Ground-state conditions that use the Hamiltonian: 6 electrons in 5 orbitals of the acetaldehyde enolate with its H4–C1–C2–O dihedral at 160°

The acetaldehyde enolate (C₂H₃O⁻, SMILES C=C[O-], with its heavy atoms numbered from the left), turned about its C1–C2 bond so that the dihedral H4–C1–C2–O is 160° (from 180°). Bond lengths in Å: C1–C2 1.35; C2–O 1.26. We keep 6 electrons in 5 delocalized RHF/6-31G* orbitals, named by their main parts, and freeze the other 18. Filled in the mean field: 1 = σ(C1–C2), 2 = π(C2–O) + π(C1–C2), 3 = π(C2–O) − π(C1–C2). Empty: 4 = π*(C1–C2–O), 5 = σ*(C1–C2).

H = Σ h_pq E_pq + ½ Σ (pq|rs)(E_pq E_rs − δ_qr E_ps), where E_pq = a_p†a_q + b_p†b_q, and a and b annihilate up and down electrons. Our bounds are for this finite model, defined by these rounded integrals, with h_pq = h_qp, (pq|rs) = (qp|rs) = (rs|pq) and all others zero. Repulsion integrals under 3 were replaced by their mean field. All energies are in millihartree.
h11 = −2953, h22 = −2124, h33 = −1926, h44 = −1870, h55 = −1673, h12 = −10, h13 = 5, h14 = −3, h15 = 49, h23 = 79, h24 = 132, h34 = −32, h35 = −6
(11|11) = 765, (11|22) = 383, (11|33) = 440, (11|44) = 492, (11|55) = 678, (22|22) = 498, (22|33) = 369, (22|44) = 434, (22|55) = 385, (33|33) = 409, (33|44) = 392, (33|55) = 430, (44|44) = 495, (44|55) = 497, (55|55) = 658
(12|12) = 24, (13|13) = 42, (14|14) = 24, (15|15) = 143, (23|23) = 114, (24|24) = 93, (25|25) = 11, (34|34) = 94, (35|35) = 20, (45|45) = 36
(11|12) = 7, (11|13) = 3, (11|15) = −11, (11|23) = −94, (11|24) = −67, (11|34) = −29, (11|35) = 3, (22|13) = −6, (22|15) = −50, (22|23) = 95, (22|24) = 16, (22|34) = 89, (33|15) = 36, (33|23) = −16, (33|24) = 26, (33|34) = −29, (44|15) = −51, (44|23) = −9, (44|24) = −53, (44|34) = 30, (55|12) = 5, (55|15) = −9, (55|23) = −78, (55|24) = −60, (55|34) = −31, (55|35) = 3
(12|13) = −29, (12|14) = −12, (12|23) = −4, (12|25) = −6, (12|35) = −5, (12|45) = 27, (13|14) = 5, (13|23) = −4, (13|34) = −3, (13|35) = 16, (13|45) = −31, (14|25) = 16, (14|35) = −15, (14|45) = −15, (15|23) = −26, (15|24) = 55, (15|34) = −71, (23|24) = 54, (23|34) = 78, (24|34) = −5, (25|35) = −11, (25|45) = −8, (35|45) = −6

We want to raise a lower bound on the energy E of the lowest singlet by using that it is an eigenstate, and not just any state. The variational 2-RDM (two-electron reduced density matrix) lower bound, or bootstrap, is a semidefinite program. Its unknowns are the one- and two-body moments (expectation values), and it minimizes ⟨H⟩ under conditions that the true state meets. The moments that it finds, the minimizer, need not be those of any state. They can be taken real, and averaged over spin rotations. They obey the sum rules ⟨N⟩ = 6, ⟨E_pq N⟩ = 6⟨E_pq⟩ and ⟨S²⟩ = 0, with ⟨b_p†a_q S₊⟩ = 0 since S₊ = Σ a_p†b_p annihilates a singlet. The usual conditions are ⟨O†O⟩ ≥ 0 for every O that removes two electrons (the P condition), adds two (Q) or moves one (G), and each splits into a singlet and a triplet block by the spin of O. We first tried the removal, attachment and spin-flip conditions below on top of P, Q and G, with thresholds just under the exact ones, but together they closed under 1% of the gap. So, to give them more to do, we start with G alone. At each step we try further conditions, going on to larger ones, up to a limit, if none gains much. We shortlist them by their results, and from that list keep the cheapest that gains at least half as much as the best.

For orbital 1, say, α1 = a1†a1, β1 = b1†b1, α1′ = 1 − α1, n1 = E11, m1 = 2 − n1, S1 is its spin, and z1, s1 and d1 project on zero, single and double occupation. A configuration lists the number of electrons in each orbital. The upper bound comes from a trial state, here the lowest singlet eigenvector, at −7965.301. Its main configurations, with their weights rounded down, are 22200 96.9%, 22020 1.2%, 20220 0.51%, 12111 0.45%, 02202 0.27%, 11211 0.22%. Numbers are computed in floating point unless they are called proved. Proved bounds are rounded outwards. Unproved energies and gains can be off by 1 in their last digit, as we round them so that they add up. Working uses the printed numbers, an expectation value given without working uses the unrounded moments, and a 0 may be a small number rounded.

Erdahl's T1 condition is ⟨O†O + OO†⟩ ≥ 0 for any sum O of products of three annihilators. The three-body terms cancel.
If O takes the state into sectors whose energies are all at least E + Δ, then ⟨O†[H, O]⟩ ≥ Δ⟨O†O⟩. With O a combination of single annihilators (removal) or creators (attachment), this is a matrix condition on the two-body moments, as in the extended Koopmans theorem. For spin flips, O is a combination of the a_p†b_q, and we add the same inequality for O†, which cancels the three-body terms.

We need proved thresholds Δ. The trial state proves E ≤ −7965.300, and P, Q, G and all of T1 prove these bounds on the neighbouring sectors, all rounded outwards.
Removing an electron gives a doublet, at least −7926.392. So removal energies are at least −7926.392 − (−7965.300) ≥ 38.
Adding an electron gives a doublet, at least −7394.495. So attachment energies are at least −7394.495 − (−7965.300) ≥ 570.
Flipping a spin gives a triplet, at least −7729.573. So spin-flip energies are at least −7729.573 − (−7965.300) ≥ 235.

Step 1. G alone gives −7974.557, which leaves a gap of 9.256. We show a few of the moments, rounded, in units of 10⁻⁴. We mostly pick ones that differ a lot from the trial state's, or that a test below depends on.
moment | meaning | trial state | minimizer
m2 | holes in orbital 2 | 141 | 295
n4 | electrons in π*(C1–C2–O) | 457 | 750
z1 | σ(C1–C2) empty | 30 | 48
S1·S4 | spin correlation of σ(C1–C2) and π*(C1–C2–O) | 16 | 25
E32² | a pair from orbital 2 to orbital 3 | 163 | −252
E42² | a pair from orbital 2 to π*(C1–C2–O) | −1420 | −2157
E43² | a pair from orbital 3 to π*(C1–C2–O) | −2225 | −2793
Against the trial state, the minimizer changes the terms of H that move no electrons by +17.00. Among the others, it saves most on moving a pair from orbital 2 to π*(C1–C2–O) (−6.86), then a pair from orbital 3 to π*(C1–C2–O) (−5.34), then a pair from orbital 2 to orbital 3 (−4.73).
With K = n4 + n5 electrons excited, ⟨K(K − 1)⟩/⟨K⟩ would be 1 for double excitations alone. It is 0.99 in the trial state and 1.30 in the minimizer, whose excitations come in larger bunches.

The largest Δ at which each condition holds in the trial state is 68 for removal, 573 for attachment and 237 for spin flips, and in the minimizer 74, 583 and 24. That leaves out the eigenvectors of the right-hand side's matrix with eigenvalues under 0.0001.

At each step we search separately for broken removal, attachment and spin-flip inequalities, and reserve up to two numbered tests for them in this step, and up to one in each later step, even if other kinds of test promise more. To find the other numbered tests, we scan thousands of simple inequalities at the minimizer, and pick a few that it breaks, favouring short ones with a large estimated gain.

(1) This tests the energy of flipping a spin in orbitals 2 and 3, with O = a2†b3 + a3†b2. We write out the commutator's largest terms, with the moments as plain numbers, and add the others last.
⟨[O†, [H, O]]⟩ = ⟨205 m3 + 71 E51E43 − 205 m2 − 55 E51E42 + 169 E32² − 42.5 m3n4 − 258 z2 + …⟩ = 205(0.0492) + 71(0.1134) − 205(0.0295) − 55(−0.0782) + 169(−0.0252) − 42.5(0.0881) − 258(0.0096) + 6.73 ≈ 12.64
⟨O†O + OO†⟩ = ⟨m2 + m3 − m2m3 + (4/3) S2·S3 − 2 E32²⟩ = 0.1143
With Δ = 235, ⟨[O†, [H, O]]⟩ − Δ⟨O†O + OO†⟩ = 12.64 − 235(0.1143) ≈ −14.22, which is impossible. The trial state gives 12.14. Mixing in 14.22/26.36 ≈ 54% of the trial state would repair it, so alone it can close at most that much of the gap.

(2) The spin of π*(C1–C2–O) can couple to σ(C1–C2) only while that holds one electron, and S1·S4 is −¾ in a singlet and ¼ in a triplet. So S1·S4 ≤ ¼ s1.
⟨¼ s1 − S1·S4⟩ = ¼(36) − 25 = −16, which is impossible. The trial state gives 1.9.

T2 is like T1, but for products of a creator followed by two annihilators. Three sets in braces give the orbitals for each of O's three factors.
A condition's cost is its number of Lagrange multipliers: one for an equation or inequality, and r(r + 1)/2 for each spin block with r rows, which makes 1000 for P, Q and G. Its least eigenvalue is that of its matrix at the current minimizer, in the moments' units, with a row for each distinct product of operators. Its gain is the rise in the bound when we add it and solve again.
To search for good orbitals for a type of condition, we estimate the gains of many choices, solve with up to three of the most promising, and list the best. Other candidates may just take the orbitals of a numbered test. In all we solve with 12 conditions, and list 10.
condition | cost | least eigenvalue | gain
(1) alone | 1 | – | 0.478
(2) alone | 1 | – | 0.099
attachment energies ≥ 570 | 15 | – | 0.000
removal energies ≥ 38 | 15 | – | 0.000
T2 on {3,4}†{2}{3,4} | 46 | −36 | 0.271
triplet P | 55 | 10 | 0.000
triplet Q | 55 | −10 | 0.463
singlet P | 120 | −124 | 0.786
singlet Q | 120 | −364 | 6.821
spin-flip energies ≥ 235 | 325 | – | 2.486
We keep singlet Q, and the gap falls to 2.435.

Step 2.
moment | meaning | trial state | minimizer
m1 | holes in σ(C1–C2) | 130 | 132
z1 | σ(C1–C2) empty | 30 | 43
m3n5 | holes in orbital 3 times electrons in σ*(C1–C2) | 57 | 103
n4n5 | electrons in π*(C1–C2–O) times electrons in σ*(C1–C2) | 76 | 154
E51² | a pair from σ(C1–C2) to σ*(C1–C2) | −1059 | −1216
⟨K(K − 1)⟩/⟨K⟩ is 1.23, against 0.99 in the trial state.

(3) An odd number of electrons in σ*(C1–C2) leaves a net spin. With Y = n5 − 1 and T = 2 S1 + S5, Y + 2Tz is odd, so its square is at least 1, and averaging over rotations gives 3Y² + 4T² ≥ 3.
⟨Y²⟩ = ⟨1 − n5 + 2 d5⟩ = 10000 − 149 + 2(37) = 9925
⟨T²⟩ = ⟨3 s1 + ¾ s5 + 4 S1·S5⟩ = 3(46) + ¾(74) + 4(−41) = 29.5
⟨3Y² + 4T² − 3⟩ = 3(9925) + 4(29.5) − 30000 = −107, which is impossible. The trial state gives 156. So alone it can close at most 107/263 ≈ 41% of the gap.

(4) W = S1·S5 − S1·S4 vanishes unless σ(C1–C2) has an unpaired electron. If only orbital 5 has one too, W ≥ −¾, and if only 4 has, W ≥ −¼. If both have, W is 0 in the quartet and ±½√3 in the doublets. So, rounding down, W ≥ −⅞ s1.
⟨⅞ s1 + S1·S5 − S1·S4⟩ = ⅞(46) + (−41) − 22 = −22.75, which is impossible. The trial state gives 2.9.

We can ask that a few orbitals have a positive reduced density matrix, with only the electron numbers and spins that the other orbitals can complete. Its higher moments are new unknowns, shared with any other condition on those orbitals. The stability condition is ⟨[O†, [H, O]]⟩ ≥ 0 for every combination O of the E_pq, which keeps N and S and so can't lower the energy. A density matrix has a row for each allowed state. Higher moments are chosen to make the least eigenvalue as large as possible, even where kept conditions share them.
condition | cost | least eigenvalue | gain
(3) alone | 1 | – | 0.125
(4) alone | 1 | – | 0.417
density matrix of {1,5} | 15 | −1.6 | 0.289
attachment energies ≥ 570 | 15 | – | 0.000
removal energies ≥ 38 | 15 | – | 0.000
T2 on {1,4}†{1}{3,5} | 46 | −16 | 0.837
triplet Q | 55 | −7.5 | 0.549
triplet P | 55 | 5.2 | 0.000
(4) for every choice of orbitals | 60 | – | 0.449
singlet P | 120 | −56 | 0.559
spin-flip energies ≥ 235 | 325 | – | 0.002
stability condition | 325 | – | 0.000
The last addition has cut the gain of spin-flip energies ≥ 235 from 2.486 to 0.002. We keep T2 on {1,4}†{1}{3,5}, and the gap falls to 1.598.

Step 3.
moment | meaning | trial state | minimizer
m1 | holes in σ(C1–C2) | 130 | 127
m1n4 | holes in σ(C1–C2) times electrons in π*(C1–C2–O) | 81 | 131
m1n5 | holes in σ(C1–C2) times electrons in σ*(C1–C2) | 184 | 209
n4n5 | electrons in π*(C1–C2–O) times electrons in σ*(C1–C2) | 76 | 131
E51² | a pair from σ(C1–C2) to σ*(C1–C2) | −1059 | −1128
⟨K(K − 1)⟩/⟨K⟩ is 1.16, against 0.99 in the trial state.

(5) X = n5 − m1, the electrons in σ(C1–C2) and σ*(C1–C2) less 2, takes integer values, so X² ≥ X.
⟨X⟩ = ⟨n5 − m1⟩ = 148 − 127 = 21
⟨X²⟩ = ⟨m1 + n5 + 2 z1 + 2 d5 − 2 m1n5⟩ = 127 + 148 + 2(35) + 2(39) − 2(209) = 5
⟨½X(X − 1)⟩ = ½(5) − ½(21) = −8, which is impossible. The trial state gives 6. So alone it can close at most 8/14 ≈ 57% of the gap.

T2′ extends T2 by letting each of its two squares add its own single annihilators, on any of the same orbitals, to O. Braces limit O to some orbitals.
We solve with 16 conditions, and list 12.
condition | cost | least eigenvalue | gain
(5) alone | 1 | – | 0.066
T2 on {2,3}†{1}{5} | 13 | −11 | 0.194
density matrix of {1,5} | 15 | −1.1 | 0.066
attachment energies ≥ 570 | 15 | – | 0.000
removal energies ≥ 38 | 15 | – | 0.000
T1 on {1,4,5} | 37 | −8.2 | 0.221
triplet Q | 55 | −7.4 | 0.343
triplet P | 55 | 7.7 | 0.000
T2′ on {2,3} | 81 | −2.3 | 0.055
T2 on {1,2,3}†{1}{4,5} | 99 | −11 | 0.394
singlet P | 120 | −36 | 0.202
spin-flip energies ≥ 235 | 325 | – | 0.000
We keep T1 on {1,4,5}, and the gap falls to 1.377.

Step 4. The unit is now 10⁻⁵.
moment | meaning | trial state | minimizer
z1 | σ(C1–C2) empty | 298 | 344
m1n5 | holes in σ(C1–C2) times electrons in σ*(C1–C2) | 1840 | 1988
m3n5 | holes in orbital 3 times electrons in σ*(C1–C2) | 574 | 1089
n4n5 | electrons in π*(C1–C2–O) times electrons in σ*(C1–C2) | 760 | 1302
E51² | a pair from σ(C1–C2) to σ*(C1–C2) | −10592 | −11328
Against the trial state, the minimizer changes the terms of H that move no electrons by +2.26. Among the others, it saves most on moving a pair from σ(C1–C2) to σ*(C1–C2) (−1.05), then a pair from orbital 3 to σ*(C1–C2) (−0.68), then two electrons from orbitals 2 and 3 to σ*(C1–C2) (−0.49).
⟨K(K − 1)⟩/⟨K⟩ is 1.17, against 0.99 in the trial state.

(6) This tests the amplitude for moving two electrons from orbital 3 and π*(C1–C2–O) to σ(C1–C2) and σ*(C1–C2) with the Q operators u = b1†b5† and v = b3†b4†.
⟨u†u⟩ = ⟨β1′β5′⟩ = ⟨½ m1 − ¼ m1n5 + ⅓ S1·S5⟩ = ½(1268) − ¼(1988) + ⅓(−410) ≈ 0.3
⟨v†v⟩ = ⟨β3′β4′⟩ = ⟨½ m3 − ¼ m3n4 + ⅓ S3·S4⟩ = ½(3382) − ¼(6031) + ⅓(−328) ≈ 74
⟨u†v⟩ = ⟨b1†b5†b4b3⟩ = ⟨⅙ E13E54 − ⅙ E53E14⟩ = ⅙(352) − ⅙(61) = 48.5
For O = 2u − v, ⟨O†O⟩ = 4(0.3) + 74 − 4(48.5) ≈ −119, which is impossible. The trial state gives 68.

(7) This tests the amplitude for moving two electrons from σ(C1–C2) and π*(C1–C2–O) to orbital 3 and σ*(C1–C2) with the T2 operators u = b1†a1a5, v = b4†a4a5 and w = b3†a1a4, writing (u,v) for ⟨u†v + vu†⟩.
(u,u) = ⟨α1β1′α5 + α1′β1α5′⟩ = ⟨½ m1 − z1 + ⅔ S1·S5⟩ = ½(1268) − 344 + ⅔(−410) ≈ 16.7
(v,v) = ⟨α4β4′α5 + α4′β4α5′⟩ = ⟨½ n4 − d4 + ⅔ S4·S5⟩ = ½(4711) − 1918 + ⅔(−278) ≈ 252
(w,w) = ⟨α1β3′α4 + α1′β3α4′⟩ = ⟨½ m1 − ¼ m1m3 − ¼ m1n4 + ¼ m3n4 + ⅓ S1·S3 + ⅓ S1·S4 + ⅓ S3·S4⟩ = ½(1268) − ¼(783) − ¼(1149) + ¼(6031) + ⅓(−119) + ⅓(162) + ⅓(−328) ≈ 1564
(u,v) = ⟨−a1†b4†b1a4⟩ = ⟨⅔ S1·S4⟩ = ⅔(162) = 108
(u,w) = ⟨−a5†b3†b1a4⟩ = ⟨−⅓ E31E54 − ⅙ E51E34⟩ = −⅓(1778) − ⅙(−2203) = −225.5
(v,w) = ⟨a5†b3†b4a1⟩ = ⟨⅙ E31E54 + ⅓ E51E34⟩ = ⅙(1778) + ⅓(−2203) = −438
For O = 14u − 3v + w, (O,O) = 196(16.7) + 9(252) + 1564 − 84(108) + 28(−225.5) − 6(−438) ≈ −5653, which is impossible. The trial state gives 3927. So alone it can close at most 5653/9580 ≈ 59% of the gap.

We solve with 18 conditions, and list 12. From a long list like this one we also drop some at random, but never the best of all.
condition | cost | least eigenvalue | gain
(7) alone | 1 | – | 0.086
attachment energies ≥ 570 | 15 | – | 0.000
removal energies ≥ 38 | 15 | – | 0.000
triplet P | 55 | 97 | 0.000
triplet Q | 55 | −44 | 0.150
(6) for every choice of orbitals | 60 | – | 0.083
singlet P | 120 | −445 | 0.319
(7) for every choice of orbitals | 120 | – | 0.086
T1 on {1,2,3,5} | 220 | −116 | 0.448
T2 on {1,2,3,4,5}†{1}{4,5} | 265 | −58 | 0.345
density matrices of {1,3,5}, {1,4,5} and {2,3,4} | 273 | −12 | 0.573
spin-flip energies ≥ 235 | 325 | – | 0.000
The last addition has raised the gain of singlet P from 0.202 to 0.319. We keep singlet P, and the gap falls to 1.058.

Step 5. The unit is now 10⁻⁴.
moment | meaning | trial state | minimizer
d5 | σ*(C1–C2) doubly occupied | 31 | 44
m1n5 | holes in σ(C1–C2) times electrons in σ*(C1–C2) | 184 | 206
m2n5 | holes in orbital 2 times electrons in σ*(C1–C2) | 27 | 52
n4n5 | electrons in π*(C1–C2–O) times electrons in σ*(C1–C2) | 76 | 105
E51² | a pair from σ(C1–C2) to σ*(C1–C2) | −1059 | −1101

(8) This tests the amplitude for moving two electrons from orbital 2 and π*(C1–C2–O) to σ(C1–C2) and σ*(C1–C2) with the T2 operators u = b4†a1a5, v = b5†a2a5 and w = b5†a3a5.
(u,u) = ⟨α1β4′α5 + α1′β4α5′⟩ = ⟨½ n5 + ¼ m1n4 − ¼ m1n5 − ¼ n4n5 + ⅓ S1·S4 + ⅓ S1·S5 + ⅓ S4·S5⟩ = ½(148) + ¼(95) − ¼(206) − ¼(105) + ⅓(15) + ⅓(−41) + ⅓(−24) ≈ 3.3
(v,v) = ⟨α2α5β5′ + α2′α5′β5⟩ = ⟨½ n5 − d5 + ⅔ S2·S5⟩ = ½(148) − 44 + ⅔(7) ≈ 35
(w,w) = ⟨α3α5β5′ + α3′α5′β5⟩ = ⟨½ n5 − d5 + ⅔ S3·S5⟩ = ½(148) − 44 + ⅔(12) = 38
(u,v) = ⟨−a1†b5†b4a2⟩ = ⟨−⅓ E12E54 − ⅙ E52E14⟩ = −⅓(−43) − ⅙(−3) ≈ 14.8
(u,w) = ⟨−a1†b5†b4a3⟩ = ⟨−⅓ E13E54 − ⅙ E53E14⟩ = −⅓(41) − ⅙(5) = −14.5
(v,w) = ⟨a3†a2α5 − a3†a2β5⟩ = ⟨−⅙ E32n5 − ⅓ E52E35⟩ = −⅙(57) − ⅓(−10) ≈ −6.2
For O = 4u − v + w, (O,O) = 16(3.3) + 35 + 38 − 8(14.8) + 8(−14.5) − 2(−6.2) ≈ −96, which is impossible. The trial state gives 9.

We solve with 11 conditions, and list 9.
condition | cost | least eigenvalue | gain
(8) with any coefficients | 6 | −5.4 | 0.302
attachment energies ≥ 570 | 15 | – | 0.000
removal energies ≥ 38 | 15 | – | 0.000
triplet P | 55 | 7.8 | 0.000
triplet Q | 55 | −6.0 | 0.320
T2 on {4,5}†{5}{1,2,3} | 99 | −5.4 | 0.308
T2 on {1,4,5}†{5}{1,2,3} | 216 | −5.7 | 0.327
density matrices of {1,3,5}, {1,4,5} and {2,3,4} | 273 | −0.67 | 0.437
spin-flip energies ≥ 235 | 325 | – | 0.000
The last addition has raised the gain of triplet Q from 0.150 to 0.320. We keep (8) with any coefficients, and the gap falls to 0.756.

How much does the threshold matter? The least spin-flip energy, from the sectors' lowest eigenvalues, is 236.5. We impose the spin-flip condition with several thresholds, valid or not.
Δ | bound at the start | with our other additions
35 | −7974.454 | −7966.057
235 | −7972.071 | −7966.057
241 | −7971.589 | −7966.020
286 | −7921.709 | over 100 above the trial state
336 | over 100 above the trial state | over 100 above the trial state
From Δ = 286 on, a result lies above the trial state's −7965.301. So a threshold that is only guessed can give a false bound.

Our five additions cost 329. Leaving out each addition in turn would lose 6.906, 0.000, 0.599, 0.451 and 0.302. So T2 on {1,4}†{1}{3,5} could now be dropped. For comparison, P, Q and G leave 0.827 alone, or 0.016 with all of T2′.

For the conditions that we kept, the Lagrange multipliers write H as a constant plus terms with nonnegative expectation values (a sum-of-squares certificate, too long to print). Rounding them and the trial state, checking in exact arithmetic and rounding the result outwards proves −7966.057 ≤ E ≤ −7965.300.
Evaluating the certificate in the trial state shows where the remaining gap is, rounded so as to add up: 0.590 in G, 0.073 in singlet Q, 0.021 in T1 on {1,4,5}, 0.054 in singlet P and 0.018 in (8) with any coefficients. The other condition has under 0.001.